Ising model on the centred rectangular lattice, with J₁, J₂ and Y

The infinite centred rectangular lattice consists of the integer points (x, y) with x + y even, with metric R² = x² + 2y². Each site has a spin σ = ±1, and H = Σ J σᵢσⱼ + Σ Y σᵢσⱼσₖσₗ, counting each pair once, with couplings labelled by symmetry class. Y acts on every image of the 4-site cluster (0,0), (2,0), (1,1), (0,2) (4 per site).

class | R² | example | pairs per site
1 | 3 | (0,0) to (1,1) | 2
2 | 4 | (0,0) to (2,0) | 1

Bound the ground-state energy per site, E₀, for (J₁, J₂, Y) = (3, −1, −1), (−4, 3, 1) and (5, −3, −1).

With spatial averages C = ⟨σᵢσⱼ⟩ and U = ⟨σᵢσⱼσₖσₗ⟩, the energy per site is E = 2J₁C₁ + J₂C₂ + 4YU. An inequality that holds in every state of a small cluster can be averaged over all the cluster's symmetry images. That makes it a linear constraint on these moments in any configuration, periodic or not. Below, a, b, c, … are the values on a cluster's sites, in order, and brackets give the classes of their pairs. Each step adds a constraint that the last optimum violates, and minimizes E again. The steps were picked from a wider search, with the final certificate known.

For (3, −1, −1), E = 6C₁ − C₂ − 4U. Term by term, E ≥ −11 at the moments (C₁, C₂, U) = (−1, 1, 1).
On the 4-site cluster a (0,0), b (2,0), c (1,1), d (0,2), add these lines, whose means follow the arrows:
  cd → C₁
  −ab → −C₂
  −abcd → −U
Over 2⁴ states the least sum is −1, so L₁ = 1 + C₁ − C₂ − U ≥ 0. It was −2 at the last optimum; now linear programming gives E ≥ −9 at (−1, −1, 1).
On the triangle a (0,0), b (2,0), c (1,1) [ac, bc in class 1; ab in 2], ⟨(a+b+c)²⟩ = 3 + 4C₁ + 2C₂ ≥ 1, as the sum is odd, so L₂ = 1 + 2C₁ + C₂ ≥ 0. It was −2; now E ≥ −17/3 at (−1/3, −1/3, 1).
On a (0,0), b (2,0), c (1,1), d (0,2), e (2,2), add:
  ab + de → 2C₂
  −(abcd + abce + acde + bcde) → −4U
Over 2⁵ states the least sum is −2, so L₃ = 1 + C₂ − 2U ≥ 0. It was −4/3; now E ≥ −5 at (−1/2, 0, 1/2).
The certificate is E + 5 = 3L₁ + (3/2)L₂ + (1/2)L₃, in which no term is negative. From above, a search of periodic cells suggests σ = −1 only where 3x − y ≡ 0, 2 mod 8 (4-site cell). Per cell 6 of 8 and 2 of 4 pairs are antiparallel, which matches the optimum, so E₀ = −5.
Relative to the ordering energy (a uniformly random configuration’s energy minus this one’s), 5, the gap went 120%, 80%, 13%, 0, and dropping one constraint reopens it to 120% (L₁), 40% (L₂) or 13% (L₃). For general couplings the multipliers are (J₁ − J₂ − 2Y)/2 on L₁, (3J₁ + J₂ + 2Y)/4 on L₂ and (J₂ − J₁ − 6Y)/4 on L₃. Varying Y alone, the proof holds for −4 ≤ Y ≤ −2/3. Below −4 the structure is beaten by σ = +1 everywhere, with moments (1, 1, 1). Above −2/3 it is beaten by σ = −1 only where x ≡ 0 mod 2 (2-site cell), with moments (−1, 1, −1).

For (−4, 3, 1), E = −8C₁ + 3C₂ + 4U. With L₁ to L₃, E ≥ −15 at (1, −1, −1).
On the sites of L₂, (a+b−c)² ≥ 1 gives L₄ = 1 − 2C₁ + C₂ ≥ 0. It was −2; now E ≥ −9 at (1, 1, −1).
On the sites of L₁, add:
  −cd → −C₁
  −ab → −C₂
  abcd → U
Over 2⁴ states the least sum is −1, so L₅ = 1 − C₁ − C₂ + U ≥ 0. It was −2; now E ≥ −23/3 at (1/3, −1/3, −1).
On the sites of L₃, add:
  ab + de → 2C₂
  abcd + abce + acde + bcde → 4U
Over 2⁵ states the least sum is −2, so L₆ = 1 + C₂ + 2U ≥ 0. It was −4/3; now E ≥ −6 at (1/2, 0, −1/2).
The certificate is E + 6 = (13/4)L₄ + (3/2)L₅ + (5/4)L₆. Take σ = −1 only where x − y ≡ 0, 2 mod 8 (4-site cell). Per cell 2 of 8 and 2 of 4 pairs are antiparallel, which matches the optimum, so E₀ = −6.
Relative to the ordering energy, 6, the gap went 150%, 50%, 28%, 0, and dropping one constraint reopens it to 83% (L₄), 50% (L₅) or 28% (L₆). The simpler choice of σ = +1 everywhere has moments (1, 1, 1), so the certificate's nonzero term is L₆ = 4, and it lies (5/4)·4 = 5 above the lower bound.

For (5, −3, −1), E = 10C₁ − 3C₂ − 4U. With L₁ to L₆, E ≥ −9 at (−1, 1, −1).
The certificate is E + 9 = 4L₁ + L₂ + 4(1 + C₁). Take σ = −1 only where x ≡ 0 mod 2 (2-site cell). Per cell 4 of 4 and 0 of 2 pairs are antiparallel, which matches the optimum, so E₀ = −9.
Relative to the ordering energy, 9, dropping one constraint reopens the gap to 89% (L₁) or 15% (L₂). As C₂ = 1 + L₂ − 2(1 + C₁), and C₂ ≤ 1 always, any configuration within ε of E₀ has 1 − (1/2)ε ≤ C₂ ≤ 1.

The searches whose results were kept took 0.5 s.